The electric field gradient at N1 in pyridine-2-thione from density matrices under an energy cap

Pyridine-2-thione, C₅H₅NS, is the planar ring NH–C(S)–CH–CH–CH–CH, numbered 1 to 6 in that order, with S7 on C2. The ring atoms lie on a circle in the yz plane, with z pointing from its centre to N1 and numbers increasing from +z towards +y, and outside bonds are radial. It has N1–C2 = 1.38, C2–C3 = 1.44, C3–C4 = 1.37, C4–C5 = 1.43, C5–C6 = 1.37, C6–N1 = 1.36, C2–S7 = 1.68, N–H = 1.01 and C–H = 1.09 Å. Ĥ is the Coulomb Hamiltonian of 8 π electrons (50 more are frozen) in 7 orbitals: π₁² π₂² π₃² π₄² of Hartree–Fock (RHF) in cc-pVDZ, and the 3 virtual π combinations closest to the STO-3G space. Its rounded integrals define a finite-basis problem, not the continuum one. Energies are in mEh, with totals counted from E(RHF) = −644.241 Eh. The Fock levels are π₁ −603 (49% on N1), π₂ −434 (36% on C4), π₃ −408 (24% on C2), π₄ −279 (57% on S7), π₅ 156 (32% on C4), π₆ 214 and π₇ 401 (24% on C4). Percentages are uncertified weights of orbitals on atoms and, below, of vectors in excitations i → a of the RHF determinant (only the largest are listed).

ψ is the lowest of 490 ¹A′ states (in Cs), and A is the electric field gradient at N1, Σq(3x² − r²)/r⁵ over all other charges q, about that nucleus (in a.u.). Operators are projected on these states. Enclose ⟨A⟩ in ψ by semidefinite programs over the 665 elements of the one- and two-electron density matrices, given the electron number N, the spin S and an upper bound U on the energy. Bounds are rounded outwards. Widths are taken from the printed bounds; other table entries, intermediate steps and diagnostics use unrounded values.

The one-electron matrix of A has the rounded eigenvalues −2.437, 0.005 (×2), 0.007, 0.008, 0.017, 0.023, and the nuclei and frozen electrons add 2.470. Filling the unrounded ones from either end with 4 pairs gives A₋ = −2.37 ≤ A ≤ A₊ = 2.59. Shell by shell, RHF gives 2.4704 (nuclei and frozen electrons) − 2×0.9426 (π₁) − 2×0.4537 (π₂) − 2×0.0025 (π₃) − 2×0.1667 (π₄) ≈ −0.661. Every state has ⟨O†O⟩ ≥ 0 for O ~ aa (D), a†a† (Q) and a†a (G), and ⟨O†O + OO†⟩ ≥ 0 for aaa (T1). For O ~ a†a that keep its spin and spatial symmetry, the eigenstate ψ also obeys 21 Brillouin equations ⟨[Ĥ, O]⟩ = 0 (B) and, being the lowest, stability, ⟨[O†, [Ĥ, O]]⟩ ≥ 0 (St). So ⟨A⟩ lies between the extremes of A over all density matrices that pass these tests and have ⟨Ĥ⟩ ≤ U; no gap is needed. With U = −61.79, from full CI, verified dual solutions give these intervals, whose widths are in units of 0.0454, the distance from RHF's −0.6606 to the uncertified true −0.6152:
conditions | largest block | seconds | energy ≥ | ⟨A⟩ | width
D and occupations ≤ 2 | 28 | 1.2 | −2103 | [−2.37, 2.59] | 110
DQ | 28 | 1.5 | −240 | [−2.30, 0.96] | 72
DQG | 49 | 3.7 | −73 | [−1.05, −0.11] | 21
DQG + B | 49 | 3.8 | −73 | [−0.78, −0.38] | 8.8
DQG + T1 | 112 | 11 | −64.6 | [−0.86, −0.36] | 11
DQG + T1 + B | 112 | 11 | −64.6 | [−0.71, −0.50] | 4.6

B removes 57% of the DQG width. It cannot raise the energy bound, since the relaxed set is closed under orbital rotations. T1 takes the distance from that bound to U from 11.21 to 2.81, for which a square-root law predicts a width of 0.94×√(2.81/11.21) ≈ 0.47; it is 0.5. Keeping occupations between 0 and 2, DQG + B gives [−0.83, −0.34] without D, [−0.85, −0.25] without Q and [−1.92, 0.53] without G.

On states of this N and S, with the squares O†O sorted by O's spin, the DQG certificates read, with rounded multipliers, A + 1.05 ⪰ 0.0220(U − Ĥ) + squares, whose mean in ψ includes 32% from singlet G, 30% from singlet Q and 22% from triplet G; and −0.11 − A ⪰ 0.0220(U − Ĥ) + squares, whose mean in ψ includes 31% from singlet G, 30% from triplet G and 23% from singlet Q. DQG's extreme one-electron density matrices (uncertified) differ most in:
element | of A | at the minimum | in ψ | at the maximum
π₄–π₅ | 0.315 | −0.147 | −0.050 | 0.069
π₁–π₅ | 0.745 | −0.077 | 0.026 | 0.136
π₂–π₅ | 0.515 | −0.064 | 0.033 | 0.129
π₁–π₇ | 0.506 | −0.038 | 0.013 | 0.073
The minimum has |⟨[Ĥ, O]⟩| = 120 for the rotation of π₁ into π₅, and a violated doublet T1 condition, led by a(π₃) a(π₃) a(π₇). The maximum has |⟨[Ĥ, O]⟩| = 140 for the rotation of π₁ into π₅, and a violated doublet T1 condition, led by a(π₂) a(π₂) a(π₇).

Looser caps give these intervals, beside the extremes over genuine states under the same cap:
cap U | all ¹A′ states (uncertified) | DQG | DQG + B | DQG + B + St
none | – | [−2.37, 2.59] | [−2.35, 2.55] | [−1.87, 1.23]
0 (RHF) | [−1.69, 0.51] | [−1.74, 0.61] | [−1.12, −0.04] | [−1.11, −0.04]
−58.4 (CISD) | [−0.88, −0.35] | [−1.12, −0.04] | [−0.81, −0.35] | [−0.81, −0.35]
−61.79 (full CI) | [−0.625, −0.606] | [−1.05, −0.11] | [−0.78, −0.38] | [−0.78, −0.38]

Under the RHF cap, DQG + B gives a narrower interval than perfect knowledge of which density matrices belong to states would. With no cap, B and St leave 62% of DQG's interval, and B alone 99%. Every interval contains the RHF value, −0.661, so the direction of the correlation shift is not decided. ⟨A⟩ is negative, as DQG is the first to prove.